A lower bound from an effective Hamiltonian: two empty orbitals and two lone pairs of propadienone with its C3–O bond stretched to 2.65 Å

Propadienone (C₃H₂O, SMILES C=C=C=O, with its heavy atoms numbered from the left), with its C3–O bond stretched from 1.17 to 2.65 Å. It lies in the xy plane. We keep 4 electrons in 4 localized RHF/6-31G* orbitals, and freeze the other 24. Filled in the mean field: 1 = sp(C3), 2 = pz(O). Empty: 3 = pz(C3), 4 = p(O).
H = Σ h_pq E_pq + ½ Σ (pq|rs) (E_pq E_rs − δ_qr E_ps), where E_pq = a†_p↑ a_q↑ + a†_p↓ a_q↓. It is defined by these rounded integrals, in millihartree, with h_pq = h_qp and (pq|rs) = (qp|rs) = (rs|pq). Any others are small, and are set to zero.
h11 = −1610, h22 = −1799, h33 = −1155, h44 = −1811, h14 = 59, h23 = 9
(11|11) = 632, (11|22) = 240, (11|33) = 529, (11|44) = 268, (22|22) = 798, (22|33) = 188, (22|44) = 714, (33|33) = 574, (33|44) = 207, (44|44) = 788
(12|12) = 1, (13|13) = 80, (14|14) = 23, (23|23) = 1, (24|24) = 39, (34|34) = 2
(11|14) = 65, (11|23) = 5, (22|14) = −65, (22|23) = −17, (33|14) = 59, (33|23) = 6, (44|14) = −70, (44|23) = −14
(12|13) = 3, (12|24) = −5, (13|24) = −1, (13|34) = 14, (14|23) = 3, (24|34) = −1

The aim is a lower bound on the lowest singlet level of one symmetry from a small matrix. The search is for the few configurations that have to be treated exactly. The exact low levels and their states were computed first, by diagonalization. No proof relies on them, but they were used to pose the problem, and help to choose the symmetry, where to start, which bounds to try or keep and when to stop. A ket such as |udud⟩ is the normalized, spin-adapted configuration with those occupations n1, n2, …, where u and d are single electrons that raise and lower the running spin by ½ (Condon–Shortley phases, creators in orbital order). Numbers are shown rounded, so 0.00 need not be exactly zero, and bounds are rounded outwards. Any number whose inputs aren't all shown comes from unrounded values, and a list of the lowest or largest may stop within a tie.

Setting up
Every term of H conserves the parity of n2 + n3. E₁ ≤ E₂ ≤ … are the levels of H on the 12 singlet configurations of 4 electrons with n2 + n3 even.
Measure energies from ⟨2200|H|2200⟩ = 2h11 + 2h22 + (11|11) + (22|22) + 4(11|22) − 2(12|12) = −2·1610 − 2·1799 + 632 + 798 + 4·240 − 2 = −4430. The mean field of |2200⟩, F_pq = h_pq + Σ_r n_r [(pq|rr) − ½(pr|rq)], has F11 = −499, F22 = −522, F33 = 198 and F44 = 91, with the rest at most 1 in size.
The lowest diagonal energies:
  |2200⟩ at 0
  ⟨2002|H|2002⟩ = 2F44 − 2F22 + (22|22) + (44|44) − 4(22|44) + 2(24|24) = 2·91 + 2·522 + 798 + 788 − 4·714 + 2·39 = 34 (pz(O)² → p(O)²)
  |udud⟩ at 132.5, |uudd⟩ at 269.5, |u20d⟩ at 368, |2ud0⟩ at 534

Round 1
Gershgorin's theorem, with positive weights w, comes from a square (w_g c_f ± w_f c_g)² in the amplitudes of each two coupled configurations. Outside a chosen model space, it puts H above the diagonal matrix G_f = H_ff − R_f/w_f, with R_f = Σ |H_fg| w_g over the others outside. If the model space has m configurations, then by min-max level m + 1 is at least the lowest row G_f.
Take |2200⟩ as the model space. To reach a target t, start at w = 1 and keep raising each weight to the first whole number above R_f/(H_ff − t).
Take the target t = 0, the best for the fold below of ten that were tried, each raised by bisection as far as limited weights allow. Two rows fall short, needing 118/34 = 3.5 for |2002⟩ and 253/132.5 = 1.9 for |udud⟩. The weights settle at 5 for |udud⟩; 4 for |2002⟩; 3 for |uudd⟩; 2 for |u20d⟩ and |2ud0⟩; 1 elsewhere. For example:
  |udud⟩: 132.5 − (82·3 to |uudd⟩ + 100·2 to |2ud0⟩ + 90 to 8 others)/5 = 25
Let i and j run over a model space, and on the span of the other configurations let H be at least a diagonal matrix with entries b_f > e. Completing the square in their amplitudes folds them into the effective Hamiltonian M_ij = H_ij − Σ_f H_if H_fj/(b_f − e) (Löwdin's partitioning). As H − e has no more negative eigenvalues than M − e, and M falls as e rises, level k is at least the lesser of e and M's k-th eigenvalue.
Fold into |2200⟩, with b_f = G_f and e = −45. This e is a round value near the best one, which was found numerically. The largest terms:
  |2002⟩: coupling 39; H_ff = 34, b_f − e = 45
  |uudd⟩: coupling 6.9; H_ff = 269.5, b_f − e = 65
  |0220⟩: coupling 80; H_ff = 644, b_f − e = 580
  |0202⟩: coupling 23; H_ff = 1574, b_f − e = 1147
Then:
  M11 = 0 − 39²/45 − 80²/580 − 6.9²/65 − … = −45.8
So E₁ ≥ −45.8.
A configuration with the coupling v to M's eigenvector costs the bound v²/(b_f − e), against a second-order estimate of v²/(H_ff − e). Moving it into the model space should save about the difference, but moving in a low configuration may instead raise every b_f.
Candidates:
  |2002⟩: H_ff = 34, v = 39, cost 33, estimate 19
  |uudd⟩: H_ff = 269.5, v = 6.9, cost 0.74, estimate 0.15
  |udud⟩: H_ff = 132.5, v = −2, cost 0.057, estimate 0.023
  |0220⟩: H_ff = 644, v = 80, cost 11, estimate 9.3
Moving in each pair, with a new scan of the targets for each, but keeping equal weights where they do nearly as well:
  |2002⟩ and |uudd⟩, with t = 70: E₁ ≥ −37.77
  |2002⟩ and |udud⟩, with equal weights: E₁ ≥ −37.91
  |2002⟩ and |0220⟩, with t = 20: E₁ ≥ −37.82
  |uudd⟩ and |udud⟩, with t = 10: E₁ ≥ −40.73
  |uudd⟩ and |0220⟩, with t = 0.2 H_ff + 10: E₁ ≥ −38.94
  |udud⟩ and |0220⟩, with t = 0.2 H_ff + 10: E₁ ≥ −40.09

Round 2
Take |2200⟩, |2002⟩ and |uudd⟩ as the model space.
Take the target t = 70. One row falls short, needing 170/62.5 = 2.7 for |udud⟩. The weights settle at 3 for |udud⟩; 1 elsewhere. For example:
  |udud⟩: 132.5 − (100 to |2ud0⟩ + 35 to |0ud2⟩ + 34 to 6 others)/3 = 76
Fold into |2200⟩, |2002⟩ and |uudd⟩, with b_f = G_f and e = −37.77. The largest terms:
  |2ud0⟩: couplings −1.4, −1.4, 127; H_ff = 534, b_f − e = 199
  |u20d⟩: couplings −1.4, 7.1, −20; H_ff = 368, b_f − e = 129
  |udud⟩: couplings −2, 1, 82; H_ff = 132.5, b_f − e = 114
  |0220⟩: couplings 80, 0, 1.7; H_ff = 644, b_f − e = 604
  |0022⟩: couplings 0, 80, 6.9; H_ff = 684, b_f − e = 504
Then:
  M11 = 0 − 80²/604 − 23²/1358 − 2²/114 − … = −11.04
  M22 = 34 − 80²/504 − 20²/493 − 7.1²/129 − … = 20.06
  M33 = 269.50 − 127²/199 − 82²/114 − 20²/129 − … = 124.94
  M13 = 6.93 + 2·82/114 + 1.4·127/199 − 80·1.7/604 + … = 8.74
  M23 = 1.73 − 80·6.9/504 + 7.1·20/129 + 1.4·127/199 + … = 2.16
M's lower triangle:
  |2200⟩: −11.04
  |2002⟩: 39.07, 20.06
  |uudd⟩: 8.74, 2.16, 124.936
Its eigenvalues are −37.76, 46.00 and 125.72. So E₁ ≥ −37.77.
The eigenvector for E₁ is (0.83, −0.56, −0.04). Candidates:
  |2ud0⟩: H_ff = 534, v = −5.11, cost 0.13, estimate 0.046
  |udud⟩: H_ff = 132.5, v = −5.3, cost 0.24, estimate 0.16
  |u02d⟩: H_ff = 954, v = 11, cost 0.24, estimate 0.12
  |0220⟩: H_ff = 644, v = 66, cost 7.3, estimate 6.4
  |0022⟩: H_ff = 684, v = −45, cost 4.0, estimate 2.8
Moving in each pair, with a new scan of the targets for each, but keeping equal weights where they do nearly as well:
  |2ud0⟩ and |udud⟩, with equal weights: E₁ ≥ −37.47
  |2ud0⟩ and |u02d⟩, with equal weights: E₁ ≥ −37.04
  |2ud0⟩ and |0220⟩, with equal weights: E₁ ≥ −37.51
  |2ud0⟩ and |0022⟩, with equal weights: E₁ ≥ −37.11
  |udud⟩ and |u02d⟩, with equal weights: E₁ ≥ −36.93
  |udud⟩ and |0220⟩, with equal weights: E₁ ≥ −37.25
  |udud⟩ and |0022⟩, with equal weights: E₁ ≥ −36.91
  |u02d⟩ and |0220⟩, with t = 90: E₁ ≥ −36.81
  |u02d⟩ and |0022⟩, with t = 70: E₁ ≥ −36.83
  |0220⟩ and |0022⟩, with t = 0.7 H_ff − 40: E₁ ≥ −36.78

Round 3
Take |2200⟩, |2002⟩, |uudd⟩, |0220⟩ and |0022⟩ as the model space.
Take the target t = 0.7 H_ff − 40. Three rows fall short, needing 167/80 = 2.1 for |udud⟩, 223/150 = 1.5 for |u20d⟩ and 344/326 = 1.1 for |u02d⟩. The weights settle at 24 for |udud⟩; 14 for |2ud0⟩; 11 for |u20d⟩; 7 for |0ud2⟩; 5 for |u02d⟩ and |0202⟩; 4 for |2020⟩. For example:
  |udud⟩: 132.5 − (100·14 to |2ud0⟩ + 35·7 to |0ud2⟩ + 253 to 4 others)/24 = 53
Fold into |2200⟩, |2002⟩, |uudd⟩, |0220⟩ and |0022⟩, with b_f = 0.7 H_ff − 40 and e = −36.78. The largest terms:
  |2ud0⟩: couplings −1.4, −1.4, 127, −4.2, 0; H_ff = 534, b_f − e = 371
  |u20d⟩: couplings −1.4, 7.1, −20, 20, 0; H_ff = 368, b_f − e = 254
  |udud⟩: couplings −2, 1, 82, 1, −2; H_ff = 132.5, b_f − e = 90
  |u02d⟩: couplings 0, −20, 3.7, −7.1, 132; H_ff = 954, b_f − e = 665
  |0202⟩: couplings 23, 1, 5.2, 2, 1; H_ff = 1574, b_f − e = 1099
  |0ud2⟩: couplings 0, 4.2, −15, 1.4, −17; H_ff = 632, b_f − e = 439
Then:
  M11 = 0 − 23²/1099 − 2²/90 − 1.4²/254 − … = −0.54
  M22 = 34 − 20²/665 − 7.1²/254 − 4.2²/439 − … = 33.15
  M33 = 269.50 − 82²/90 − 127²/371 − 20²/254 − … = 148.05
  M44 = 644 − 19.8²/254 − 7.1²/665 − 4.2²/371 − … = 642.315
  M25 = 80 + 20·132/665 + 4.2·17/439 − 2·23/1440 + … = 84.07
M's lower triangle:
  |2200⟩: −0.54
  |2002⟩: 39.034, 33.15
  |uudd⟩: 9.03, 2.08, 148.05
  |0220⟩: 80.07, −0.81, 3.87, 642.32
  |0022⟩: −0.08, 84.07, 7.38, 40.46, 656.90
Its eigenvalues are −36.78, 47.89, 148.44, 619.00 and 701.33. So E₁ ≥ −36.78.

A trial state for E₁
Let ψ be the normalized lowest state in a trial space of selected configurations, with the mean μ (an upper bound), the residual r = (H − μ)ψ and the variance σ² = |r|². Select |2200⟩, |2002⟩, |uudd⟩, |0220⟩ and |0022⟩. Then μ = −35.39 and σ² = 816. Here ψ = 0.83|2200⟩ − 0.54|2002⟩ − 0.10|0220⟩ + 0.07|0022⟩ − 0.02|uudd⟩.
The largest |r| are 20 on |u02d⟩, 18 on |0202⟩ and 6.7 on |u20d⟩. Add all above 10, which takes the trial space from five to seven configurations. Then μ = −36.0 and σ² = 78.5.

Result
So E₁ lies in [−36.78, −36], a window of 0.78. Diagonalization gives E₁ = −36.235 and E₂ = 42 (computed).

A second case: 3 electrons in a doublet, with the same Hamiltonian

The aim is a lower bound on the lowest doublet level of one symmetry from a small matrix. The search is for the few configurations that have to be treated exactly. Again the exact levels and states were used to pose the problem, and help to choose the symmetry, where to start, which bounds to try or keep and when to stop.

Setting up
Every term of H conserves the parity of n2 + n3. E₁ ≤ E₂ ≤ … are the levels of H on the 10 doublet configurations of 3 electrons with n2 + n3 odd.
Measure energies from ⟨ud0u|H|ud0u⟩ = h11 + h22 + h44 + (11|22) + (11|44) + (22|44) + (12|12) − ½(14|14) − ½(24|24) = −1610 − 1799 − 1811 + 240 + 268 + 714 + 1 − ½·23 − ½·39 = −4028. The mean field of |ud0u⟩ has F11 = −798, F22 = −466, F33 = −272.5, F44 = −466 and F23 = −9.5, with the rest at most 6 in size.
The lowest diagonal energies:
  |ud0u⟩ at 0
  ⟨uu0d|H|uu0d⟩ = −2(12|12) + (14|14) + (24|24) = −2 + 23 + 39 = 60
  ⟨2u00|H|2u00⟩ = F11 − F44 + ½(11|11) + ½(44|44) − (11|44) − 1.5(12|12) + ½(14|14) = −798 + 466 + ½·632 + ½·788 − 268 − 1.5 + ½·23 = 120 (p(O) → sp(C3))
  ⟨u0ud|H|u0ud⟩ = F33 − F22 + ½(22|22) − (22|33) − 1.5(12|12) − ½(13|13) + (14|14) + ½(23|23) + (34|34) = −272.5 + 466 + ½·798 − 188 − 1.5 − ½·80 + 23 + ½ + 2 = 388.5 (pz(O) → pz(C3))
  |02u0⟩ at 448, |00u2⟩ at 451

Round 1
Take |ud0u⟩ as the model space.
Take the target t = 0.5 H_ff − 60, the best for the fold below of ten that were tried, each raised by bisection as far as limited weights allow. Three rows fall short, needing 191/90 = 2.1 for |uu0d⟩, 201/120 = 1.7 for |2u00⟩ and 301/254 = 1.2 for |u0ud⟩. The weights settle at 11 for |uu0d⟩; 9 for |2u00⟩; 3 for |u0ud⟩ and |0u02⟩; 2 for |00u2⟩, |u0du⟩, |0u20⟩ and |20u0⟩; 1 elsewhere. For example:
  |uu0d⟩: 60 − (72·9 to |2u00⟩ + 87·3 to |0u02⟩ + 65 to 6 others)/11 = −29
Fold into |ud0u⟩, with b_f = 0.5 H_ff − 60 and e = −57. This e is a round value near the best one, which was found numerically. The largest terms:
  |2u00⟩: coupling −49; H_ff = 120, b_f − e = 57
  |uu0d⟩: coupling −14; H_ff = 60, b_f − e = 27
  |0u20⟩: coupling −9.9; H_ff = 868, b_f − e = 431
  |0u02⟩: coupling 57; H_ff = 784, b_f − e = 389
Then:
  M11 = 0 − 48.8²/57 − 57²/389 − 14²/27 − … = −57.604
So E₁ ≥ −57.7.
Candidates:
  |2u00⟩: H_ff = 120, v = −48.8, cost 42, estimate 13
  |uu0d⟩: H_ff = 60, v = −13.86, cost 7.1, estimate 1.6
Moving in each one, with a new scan of the targets for each:
  |2u00⟩, with t = 0.5 H_ff: E₁ ≥ −51.8
  |uu0d⟩, with t = 100: E₁ ≥ −52.2

Round 2
Take |ud0u⟩ and |2u00⟩ as the model space.
Take the target t = 0.5 H_ff. Two rows fall short, needing 118/30 = 3.9 for |uu0d⟩ and 297/194 = 1.5 for |u0ud⟩. The weights settle at 8 for |uu0d⟩; 4 for |u0ud⟩; 2 for |00u2⟩, |u0du⟩, |0u02⟩ and |20u0⟩; 1 elsewhere. For example:
  |uu0d⟩: 60 − (87·2 to |0u02⟩ + 17 to |0u20⟩ + 34 to 5 others)/8 = 32
Fold into |ud0u⟩ and |2u00⟩, with b_f = 0.5 H_ff and e = −51.8. The largest terms:
  |20u0⟩: couplings −2.1, 16; H_ff = 1263, b_f − e = 683
  |uu0d⟩: couplings −14, −72; H_ff = 60, b_f − e = 82
  |u0du⟩: couplings 3.5, −3.5; H_ff = 523.5, b_f − e = 314
  |0u20⟩: couplings −9.9, 80; H_ff = 868, b_f − e = 486
  |0u02⟩: couplings 57, 23; H_ff = 784, b_f − e = 444
Then:
  M11 = 0 − 57²/444 − 14²/82 − 9.9²/486 − … = −10.0
  M22 = 120 − 72²/82 − 80²/486 − 23²/444 − … = 41.3
  M12 = −48.8 − 14·72/82 − 57·23/444 + 9.9·80/486 + … = −62.3
M's lower triangle:
  |ud0u⟩: −10.0
  |2u00⟩: −62.3, 41.3
Its eigenvalues are −51.7 and 83.0. So E₁ ≥ −51.8.
The eigenvector for E₁ is (0.83, 0.56). Candidates:
  |uu0d⟩: H_ff = 60, v = −52, cost 33, estimate 24
  |0u02⟩: H_ff = 784, v = 60.4, cost 8.2, estimate 4.4
Moving in each one, with a new scan of the targets for each, but keeping equal weights where they do nearly as well:
  |uu0d⟩, with equal weights: E₁ ≥ −48.04
  |0u02⟩, with t = 50: E₁ ≥ −50.12

Round 3
Take |ud0u⟩, |2u00⟩ and |uu0d⟩ as the model space. Equal weights give:
  |u0ud⟩: 388.5 − (224 to |20u0⟩ + 42 to |00u2⟩ + 18 to |u0du⟩ + 9.8 to 2 others) = 94.7
  |02u0⟩: 448 − (39 to |00u2⟩ + 6.1 to |u0ud⟩ + 3.5 to |u0du⟩ + 4 to 3 others) = 395
  |00u2⟩: 451 − (43.84 to |u0du⟩ + 41.64 to |u0ud⟩ + 39 to |02u0⟩ + 42 to 3 others) = 284.5
The other four rows are at least 344. So E₄ ≥ 94.
Fold into |ud0u⟩, |2u00⟩ and |uu0d⟩, with b_f = G_f and e = −48.04. The largest terms:
  |20u0⟩: couplings −2.1, 16, −3.7; H_ff = 1263, b_f − e = 950
  |u0ud⟩: couplings 0.87, −3.7, −3.5; H_ff = 388.5, b_f − e = 143
  |0u20⟩: couplings −9.9, 80, −17; H_ff = 868, b_f − e = 907
  |0u02⟩: couplings 57, 23, 87; H_ff = 784, b_f − e = 805
  |00u2⟩: couplings −1.4, 0, −4.9; H_ff = 451, b_f − e = 333
Then:
  M11 = 0 − 57²/805 − 9.9²/907 − 3.5²/393 − … = −4.23
  M22 = 120 − 80²/907 − 23²/805 − 16²/950 − … = 111.87
  M33 = 60 − 87²/805 − 17²/907 − 3.5²/143 − … = 50.11
  M13 = −13.86 − 57·87/805 − 9.9·17/907 + 0.87·3.5/143 + … = −20.24
  M23 = −72.26 − 23·87/805 + 80·17/907 − 3.7·3.5/143 + … = −73.26
M's lower triangle:
  |ud0u⟩: −4.23
  |2u00⟩: −49.46, 111.868
  |uu0d⟩: −20.24, −73.26, 50.11
Its eigenvalues are −48.03, 39.60 and 166.17. So E₁ ≥ −48.04.

A trial state for E₁
Select |ud0u⟩, |2u00⟩ and |uu0d⟩. Then μ = −36.3 and σ² = 9210. Here ψ = 0.77|ud0u⟩ + 0.45|2u00⟩ + 0.45|uu0d⟩.
The largest |r| are 94 on |0u02⟩, 21 on |0u20⟩ and 3.9 on |20u0⟩. Add all above 50, which takes the trial space from three to four configurations. Then μ = −47.1 and σ² = 408.

Result
So E₁ lies in [−48.04, −47.1], a window of 0.94. Diagonalization gives E₁ = −47.576 and E₂ = 40 (computed).